Two equal rooms joined by one door

The hard box 0 < x < 18, 0 < y < 10 has a thin hard wall at x = 9, open for 0 < y < 3. Bound the lowest levels of the continuum −∇².

Bounds, including those on the lowest level's shift, are rounded outwards (lower ones down, upper ones up). Gaps and the shift come from the printed numbers.

Without the wall, the first levels are 53π²/4050 = 0.1292 and 181π²/8100 = 0.22054301. With the door shut, the first is 181π²/8100 = 0.22054301. At energy E, the mode sin qy with q = mπ/10 has κ = √(q² − E), and with unit value at the wall and zero at both ends, its slope drops there by D = 2κ coth 9κ.

Weinstein's method lowers the levels by relaxing ψ = 0 on the wall to the single condition ∫gψ dy = 0. Take g = 4 on (3, 3.25) and 1 on (3.25, 10), so that G = ∫g sin qy dy = [4 cos(3q) − 3 cos(13q/4) − cos(10q)]/q. At E = 0.211:

m | κ | D | G | G²/D ≤
1 | 0.335118i | −5.311 | 5.6775 | −6.069
2 | 0.4287 | 0.8582 | −1.3912 | 2.256
3 | 0.8230 | 1.646 | 0.198 | 0.024
4 | 1.1697 | 2.339 | −1.968 | 1.656
5 | 1.502 | 3.004 | −0.094 | 0.003
6 | 1.828 | 3.656 | −0.386 | 0.041
7 | 2.1506 | 4.301 | 1.299 | 0.393
8 | 2.471 | 4.942 | 0.463 | 0.044
9 | 2.790 | 5.580 | 0.5538 | 0.055
10 | 3.108 | 6.216 | −0.9163 | 0.136

The later terms add at most 0.778, for a total of at most −0.683. A negative total means that the constraint removes the one level below E, so λ₁ ≥ 0.211. From above, let ψ solve −∇²ψ = Eψ in each room. Across the door it is piecewise linear, with 0 at the ends and 1 at 1.5 and 1 at 2.5. Its transform is F = [2/3 sin(3q/2) + 2 sin(5q/2) − 2 sin(3q)]/q². At E = 0.217:

m | κ | D | F | F²D ≤
1 | 0.343953i | −14.94 | 1.0015 | −14.98
2 | 0.4216 | 0.8441 | 1.614 | 2.20
3 | 0.8193 | 1.639 | 1.638 | 4.40
4 | 1.167 | 2.334 | 1.146 | 3.07
5 | 1.500 | 3.000 | 0.4285 | 0.56
6 | 1.8265 | 3.653 | −0.174 | 0.12
7 | 2.149 | 4.298 | −0.442 | 0.84
8 | 2.4697 | 4.939 | −0.363 | 0.66
9 | 2.789 | 5.578 | −0.100 | 0.06
10 | 3.107 | 6.214 | 0.135 | 0.12

The later terms add at most 1.63, for a total of at most −1.32. This has the sign of ∫|∇ψ|² − Eψ², so λ₁ ≤ 0.217. With several functions of each kind the sums become matrices, whose negative eigenvalues count the levels. The first row below starts afresh, with a constant g on each piece of wall and a single hat function in each door, and later rows subdivide these, most finely near the wall's tips. Levels that the first row already fixes to within 0.05% are left out.

functions g, ψ | λ₁ | λ₃ | λ₅ | λ₁'s gap/shift | time
1, 1 | 0.2081 to 0.2178 | 0.416 to 0.506 | 0.553 to 0.574 | 226% | 0.2 s
4, 3 | 0.2154 to 0.2165 | 0.4932 to 0.5001 | 0.5642 to 0.5687 | 26% | 0.1 s
8, 7 | 0.21613 to 0.21631 | 0.4982 to 0.4993 | 0.5673 to 0.5681 | 4.2% | 0.2 s
16, 15 | 0.216239 to 0.216257 | 0.4988 to 0.4990 | 0.5677 to 0.5679 | 0.42% | 0.3 s

The shift of λ₁ from the shut room is 0.004286 to 0.004305, and the table divides by the first. This shift is also the splitting from the lowest odd state, since that ignores the door.